A renormalized lower bound for the spin-½ XXZ chain with a field along z

Each site n ∈ ℤ has a spin Sₙ of length ½ (ħ = 1), and

H = Σₙ [SˣₙSˣₙ₊₁ + SʸₙSʸₙ₊₁ + 0.25 SᶻₙSᶻₙ₊₁ − Sᶻₙ].

Bound the ground-state energy per site, e, by consistent marginals that a matrix-product tensor compresses.

Bounds are rounded outwards (lower ones down, upper ones up). Gaps come from the printed numbers.

Turning every second spin by π about z makes the summand −SˣₙSˣₙ₊₁ − SʸₙSʸₙ₊₁ + 0.25 SᶻₙSᶻₙ₊₁ − Sᶻₙ, and all below is in that frame. Take the matrix-product state with A(↑) = [[12, 3], [−3, 9]] and A(↓) = [[−5, 4], [−4, 2]]. On the entries 11, 12, 22 of a symmetric M, its transfer map M → ΣAMAᵀ is [[169, 32, 25], [−16, 73, 35], [25, −70, 85]], with leading eigenvalue 175.31. Contracting with the left and right fixed points [[0.761, 0.037], [0.037, 0.239]] and [[0.761, −0.037], [−0.037, 0.239]] (shown rounded) gives ⟨SˣₙSˣₙ₊₁⟩ = 0.1064, ⟨SʸₙSʸₙ₊₁⟩ = 0.0854, ⟨SᶻₙSᶻₙ₊₁⟩ = 0.0480 and ⟨Sᶻₙ⟩ = 0.2916, so e ≤ −0.4714. Bond dimension χ = 48 gives e ≤ −0.47384. The best product state found has −0.45000, which puts the correlation energy at about 0.02384. Gaps to −0.47384, in brackets below, are fractions of that.

Minimizing the energy over density matrices of a window whose left and right marginals agree gives e ≥ −0.563 on 2 sites (374%), −0.521 on 3 (198%), −0.50001 on 4 (110%), −0.488 on 5 (59%), −0.4809 on 6 (30%), −0.4791 on 7 (22%) and −0.4790 on 8 (22%), the last in 14 s.

Beyond six sites, keep only ω = (1⊗W⊗1)ρ(1⊗W⊗1)ᵀ, of side 4χ², where W sends the inner spins to the product of their matrices: ↑↑ → [[135, 63], [−63, 72]], ↑↓ → [[−72, 54], [−21, 6]], ↓↑ → [[−72, 21], [−54, 6]], ↓↓ → [[9, −12], [12, −12]], and so on. If R and L multiply in one more spin's matrix on the right and on the left, the next length's ω′ ⪰ 0 has tr_right ω′ = (1⊗R)ω(1⊗R)ᵀ and tr_left ω′ = (L⊗1)ω(L⊗1)ᵀ. The state is also averaged over the rotation by π about z, which the six-site ρ must respect. The true state meets all these conditions whatever the tensor, so each entry below is a lower bound on e. A column ends when it stalls, closes the gap or reaches a preset length.

sites | side of ρ | the tensor above | a χ = 3 tensor with energy −0.47304 | a χ = 4 tensor with energy −0.47355
8 | 256 | −0.4790 (22%), 0.1 s | −0.4790 (22%), 0.3 s | −0.4790 (22%), 3 s
12 | 4096 | −0.4763 (10%), 0.2 s | −0.4760 (9.1%), 2 s | −0.4759 (8.6%), 12 s
16 | 65536 | −0.4759 (8.6%), 0.2 s | −0.4751 (5.3%), 2 s | −0.4751 (5.3%), 21 s
24 | 2²⁴ | −0.4757 (7.8%), 0.4 s | −0.47461 (3.2%), 3 s | −0.47445 (2.6%), 45 s
32 | 2³² | −0.4757 (7.8%), 0.5 s | −0.47448 (2.7%), 5 s | not run

Compression leaves a gap of 0.00061 at best in this table, 8.5 times smaller than the 0.00516 of eight full sites. A random χ = 2 tensor gives −0.4791 (22%) on 12 sites. Altogether −0.47445 ≤ e ≤ −0.47384. The lower bound comes from the table's entry for 24 sites and χ = 4, and the upper from the state with χ = 48, by separate certificates that are not printed.

uncertified mean, in the turned frame | optimum on 24 sites, χ = 4 | a trial state of large χ
SˣₙSˣₙ₊₁ | 0.1001 | 0.1002
SʸₙSʸₙ₊₁ | 0.1001 | 0.1000
SᶻₙSᶻₙ₊₁ | 0.0388 | 0.0383
Sᶻₙ | 0.2839 | 0.2832